Ground-state bootstrap of two coupled Kerr oscillators and one linear mode with one-photon driving

Bosonic modes a, b and c have, with no cut-off on the number of quanta,
  H = a†²a² + a†a + 2b†²b² − 3b†b + 4c†c − 2(c† + c) − 0.5(a†²b² + b†²a²) − 0.25(b†c† + bc).
Bound its lowest eigenvalue E₀ on both sides.

Bounds are rounded outwards (lower ones down, upper ones up). Widths, growth factors and percentages come from the printed numbers.

Means are taken in a ground state, averaged over a → −a and complex conjugation, so they are real. The equations of motion are
  [a, H] = 2a†a² − a†b² + a
  [b, H] = −b†a² + 4b†b² − 3b − 0.25c†
  [c, H] = −0.25b† + 4c − 2
Stationarity, ⟨[O, H]⟩ = 0, gives
  O = b: −⟨b†a²⟩ + 4⟨b†b²⟩ − 3⟨b⟩ − 0.25⟨c⟩ = 0
  O = c: −0.25⟨b⟩ + 4⟨c⟩ − 2 = 0
  O = a²: 4⟨a†a³⟩ − 2⟨a†ab²⟩ + 4⟨a²⟩ − ⟨b²⟩ = 0
  O = b²: −2⟨b†a²b⟩ + 8⟨b†b³⟩ − ⟨a²⟩ − 2⟨b²⟩ − 0.5⟨c†b⟩ = 0
  O = c²: −0.5⟨c†b⟩ + 8⟨c²⟩ − 4⟨c⟩ = 0
No operator lowers the ground energy, so ⟨O†[H, O]⟩ ≥ 0:
  O = a: −2⟨a†²a²⟩ + ⟨b†²a²⟩ − ⟨a†a⟩ ≥ 0
  O = a†: 2⟨a†²a²⟩ − ⟨b†²a²⟩ + 5⟨a†a⟩ + 1 ≥ 0
  O = b: ⟨b†²a²⟩ − 4⟨b†²b²⟩ + 3⟨b†b⟩ + 0.25⟨bc⟩ ≥ 0
  O = b†: −⟨b†²a²⟩ + 4⟨b†²b²⟩ + 5⟨b†b⟩ − 0.25⟨bc⟩ − 3 ≥ 0
  O = a†a: 2⟨b†²a²⟩ ≥ 0
  O = a†b: ⟨a†b†²a³⟩ + 2⟨a†²b†a²b⟩ − ⟨b†³a²b⟩ − 4⟨a†b†²ab²⟩ + ⟨b†²a²⟩ + 8⟨a†b†ab⟩ + 0.25⟨a†abc⟩ − 4⟨b†²b²⟩ + 4⟨b†b⟩ + 0.25⟨bc⟩ ≥ 0

A product of two consecutive integers is nonnegative, so it may be subtracted:
  H − 0.00169(a†a − 1)(a†a − 2) − 1.55(b†b − 1)(b†b − 2) − 0.00177(b†b − 2)(b†b − 3) = 0.99831a†²a² − 0.5(a†²b² + b†²a²) + 0.44823b†²b² + 1.00338a†a + 0.10708b†b − 0.25(b†c† + bc) + 4c†c − 2(c† + c) − 3.114
This equals −4.3 + 1.00338(a†)(a) + v†Gv, where the positive pivots of G's Gaussian elimination show that it is a sum of squares:
  v = (b², a², c, b, b†, 1), G = [0.44823, −0.5, 0, 0, 0, −0.031; −0.5, 0.99831, 0, 0, 0, 0; 0, 0, 4, 0, −0.25, −2; 0, 0, 0, 0.07548, 0.031, −0.0854; 0, 0, −0.25, 0.031, 0.0316, 0.0854; −0.031, 0, −2, −0.0854, 0.0854, 1.1544], pivots ≈ 0.45, 0.44, 4.0, 0.075, 0.0032, 0.047
    v†Gv = 0.99831a†²a² − 0.5(a†²b² + b†²a²) + 0.44823b†²b² + 0.10708b†b − 0.25(b†c† + bc) + 4c†c − 2(c† + c) + 1.186
So E₀ ≥ −4.3. With squares only, the optimum has ⟨(b†b − 1)(b†b − 2)⟩ = −0.21, which no whole number of quanta allows. Imposing the sign of such products, near the mean numbers that diagonalization gives for the Kerr modes and their total, closes 86% of its distance from the best upper bound found below.

By themselves, squares O†O with O above weight 2 add nothing, since their leading terms can't cancel. They count in the rows that impose both ⟨O†O⟩ ≥ 0 and ⟨O†[H, O]⟩ ≥ 0, which do not use the products. The weights are 1 for a and b and 2 for c. The table has the least and greatest ⟨H⟩ that the constraints allow, for all O up to a weight, from exactly checked semidefinite duals. The width between them is relative to 1.71, the best upper bound's gain over the best coherent state, whose energy is about −2.356.

constraints | free moments | lower | upper | width | seconds
squares only | 32 | −4.278 | none | — | 0.03
squares and such products | 32 | −4.095 | none | — | 0.06
both, weight 2 | 43 | −4.278 | −1.77 | 1.5 | 0.1
both, weight 3 | 151 | −4.17 | −3.84 | 0.19 | 2
both, weight 4 | 375 | −4.06574424 | −4.06574420 | 2.3×10⁻⁸ | 58

A trial state with 18 oscillator states a mode gives E₀ ≤ −4.06574423. With constraints left out at weight 3, each bound's distance from the opposite end of the best interval, [−4.06574424, −4.06574423], grows by the factor in brackets:

restriction | lower | upper
O above weight 2 only annihilates | −4.277 (×2.0) | −1.81 (×10)
O above weight 2 has at most one creation operator | −4.22 (×1.5) | −1.83 (×9.9)
no O above weight 2 mixes modes | −4.277 (×2.0) | −2.34 (×7.6)
⟨O†[H, O]⟩ ≥ 0 only to weight 2, stationarity kept | −4.21 (×1.4) | −1.83 (×9.9)
⟨O†O⟩ only to weight 2 | −4.27 (×2.0) | −3.60 (×2.1)

With ⟨H⟩ at most the trial state's energy, the constraints bound other means, beside uncertified values.

mean of | certified at weight 3 | an optimum with squares only
a†a | [0.001, 0.032] | 0.0096
b†b | [1.04, 1.35] | 1.34
c†c | [0.267, 0.286] | 0.27
a†²a² | [0.001, 0.021] | 0.094
a†² + a² | [0.002, 0.066] | 0.0070
a†b†ab | [0.00004, 0.020] | 0.024

The best coherent state, rounded to a = 0, b = 0.9 and c = 0.6, gives E₀ ≤ −2.347. On the Fock states |0, 1, 0⟩, |0, 1, 1⟩, |0, 1, 2⟩, |0, 2, 0⟩, |0, 2, 1⟩,
  H = [−3, −2, 0, 0, −0.25√2; −2, 1, −2√2, 0, 0; 0, −2√2, 5, 0, 0; 0, 0, 0, −2, −2; −0.25√2, 0, 0, −2, 2],
and the vector (1, 0.49, 0.15, 0.09, 0.09) gives E₀ ≤ −4.003.